Testing the harmonic approximation for a Morse-like well

(a) A particle on the line has H = −d²/dx² + V with V = e^(−3x) − 10e^(−2x) (ħ²/2m = 1). E₀ is its lowest energy. Let C be the estimate of E₀ from the harmonic approximation at the minimum of V. Prove or refute the claim E₀ ≥ C.
(b) As in (a), with V = 2e^(−3x) − 10e^(−2x).
(c) As in (a), with V = 4e^(−3x) − 10e^(−2x).

Bounds are rounded outwards (lower ones down, upper ones up), and in the proof C is rounded towards E₀. Gaps and percentages come from the rounded numbers as printed.

(a) Put y = e^(−x) > 0, so that y′ = −y and V = y³ − 10y².

V has its least value −4000/27 at y = 20/3, where its second derivative in x is 8000/9. So C = −4000/27 + √(4000/9) > −127.07.

Take ψ = φ = y¹⁹ e^(−3y), so that ψ′/φ = 3y − 19. Averaging over the normalized φ², ⟨yⁿ⁺¹⟩/⟨yⁿ⟩ = (n + 38)/6, so ⟨y⟩ = 19/3, ⟨y²⟩ = 247/6 and ⟨y³⟩ = 2470/9. Then
  kinetic = ⟨9y² − 114y + 361⟩ = 741/2 − 722 + 361 = 19/2
  potential = ⟨y³ − 10y²⟩ = 2470/9 − 1235/3 = −1235/9
and E₀ ≤ 19/2 − 1235/9 = −2299/18 < −127.72. That is less than C, so the claim is false.

A valid lower bound. For real W(x), integrating ‖ψ′ + Wψ‖² by parts gives H = A†A + U, with A = d/dx + W and U = V + W′ − W². As A†A ≥ 0, E₀ ≥ inf U, and a number lies under U if the difference can be written with no negative term. With W = by + a, U = y³ − (b² + 10)y² − (2ab + b)y − a², and inf U is largest near a = 11.7 and b = −1.83. For W = 34/3 − 5y/3,
  W′ = 5y/3 and W² = 25y²/9 − 340y/9 + 1156/9
  U = y³ − 115y²/9 + 355y/9 − 1156/9
  U + 827/6 = y³ − 115y²/9 + 355y/9 + 169/18 = (y − 13/2)²(y + 2/9) + y/12 ≥ 0
so E₀ ≥ −827/6 > −137.84.

So −137.84 ≤ E₀ ≤ −127.72, a gap of 50% of the zero-point energy (20.4). Numerically (uncertified) E₀ ≈ −127.790. On the same scale the lower bound misses it by 49%, and the upper by 0.34%. C ≈ −127.066 lies above the numerical E₀ by 3.5% of that scale.

(b) Put y = e^(−x) > 0, so that y′ = −y and V = 2y³ − 10y².

V has its least value −1000/27 at y = 10/3, where its second derivative in x is 2000/9. So C = −1000/27 + √(1000/9) > −26.497.

Take ψ = φ = y⁹ e^(−3y), so that ψ′/φ = 3y − 9. Averaging over the normalized φ², ⟨yⁿ⁺¹⟩/⟨yⁿ⟩ = (n + 18)/6, so ⟨y⟩ = 3, ⟨y²⟩ = 19/2 and ⟨y³⟩ = 95/3. Then
  kinetic = ⟨9y² − 54y + 81⟩ = 171/2 − 162 + 81 = 9/2
  potential = ⟨2y³ − 10y²⟩ = 190/3 − 95 = −95/3
and E₀ ≤ 9/2 − 95/3 = −163/6 < −27.166. That is less than C, so the claim is false.

A valid lower bound. With W = by + a, U = 2y³ − (b² + 10)y² − (2ab + b)y − a², and inf U is largest near a = 5.59 and b = −1.83. For W = 16/3 − 5y/3,
  W′ = 5y/3 and W² = 25y²/9 − 160y/9 + 256/9
  U = 2y³ − 115y²/9 + 175y/9 − 256/9
  U + 95/3 = 2y³ − 115y²/9 + 175y/9 + 29/9 = 2y(y − 13/4)² + (2/9)(y − 121/32)² + 23/512 ≥ 0
so E₀ ≥ −95/3 > −31.667.

So −31.667 ≤ E₀ ≤ −27.166, a gap of 46% of the zero-point energy (9.81). Numerically (uncertified) E₀ ≈ −27.2222. On the same scale the lower bound misses it by 45%, and the upper by 0.57%. C ≈ −26.4961 lies above the numerical E₀ by 7.4% of that scale.

(c) Put y = e^(−x) > 0, so that y′ = −y and V = 4y³ − 10y².

V has its least value −250/27 at y = 5/3, where its second derivative in x is 500/9. So C = −250/27 + √(250/9) = 5√10/3 − 250/27 > −3.989.

Take ψ = φ = y⁴ e^(−3y), so that ψ′/φ = 3y − 4. Averaging over the normalized φ², ⟨yⁿ⁺¹⟩/⟨yⁿ⟩ = (n + 8)/6, so ⟨y⟩ = 4/3, ⟨y²⟩ = 2 and ⟨y³⟩ = 10/3. Then
  kinetic = ⟨9y² − 24y + 16⟩ = 18 − 32 + 16 = 2
  potential = ⟨4y³ − 10y²⟩ = 40/3 − 20 = −20/3
and E₀ ≤ 2 − 20/3 = −14/3 < −4.666. That is less than C, so the claim is false.

A valid lower bound. With W = by + a, U = 4y³ − (b² + 10)y² − (2ab + b)y − a², and inf U is largest near a = 2.54 and b = −1.82. For W = 5/2 − 2y,
  W′ = 2y and W² = 4y² − 10y + 25/4
  U = 4y³ − 14y² + 12y − 25/4
  U + 41/6 = 4y³ − 14y² + 12y + 7/12 = 4y(y − 9/5)² + (2/5)(y − 6/5)² + 11/1500 ≥ 0
so E₀ ≥ −41/6 > −6.834.

So −6.834 ≤ E₀ ≤ −4.666, a gap of 48% of the zero-point energy (4.54). Numerically (uncertified) E₀ ≈ −4.7188. On the same scale the lower bound misses it by 47%, and the upper by 1.2%. C ≈ −3.9888 lies above the numerical E₀ by 16% of that scale.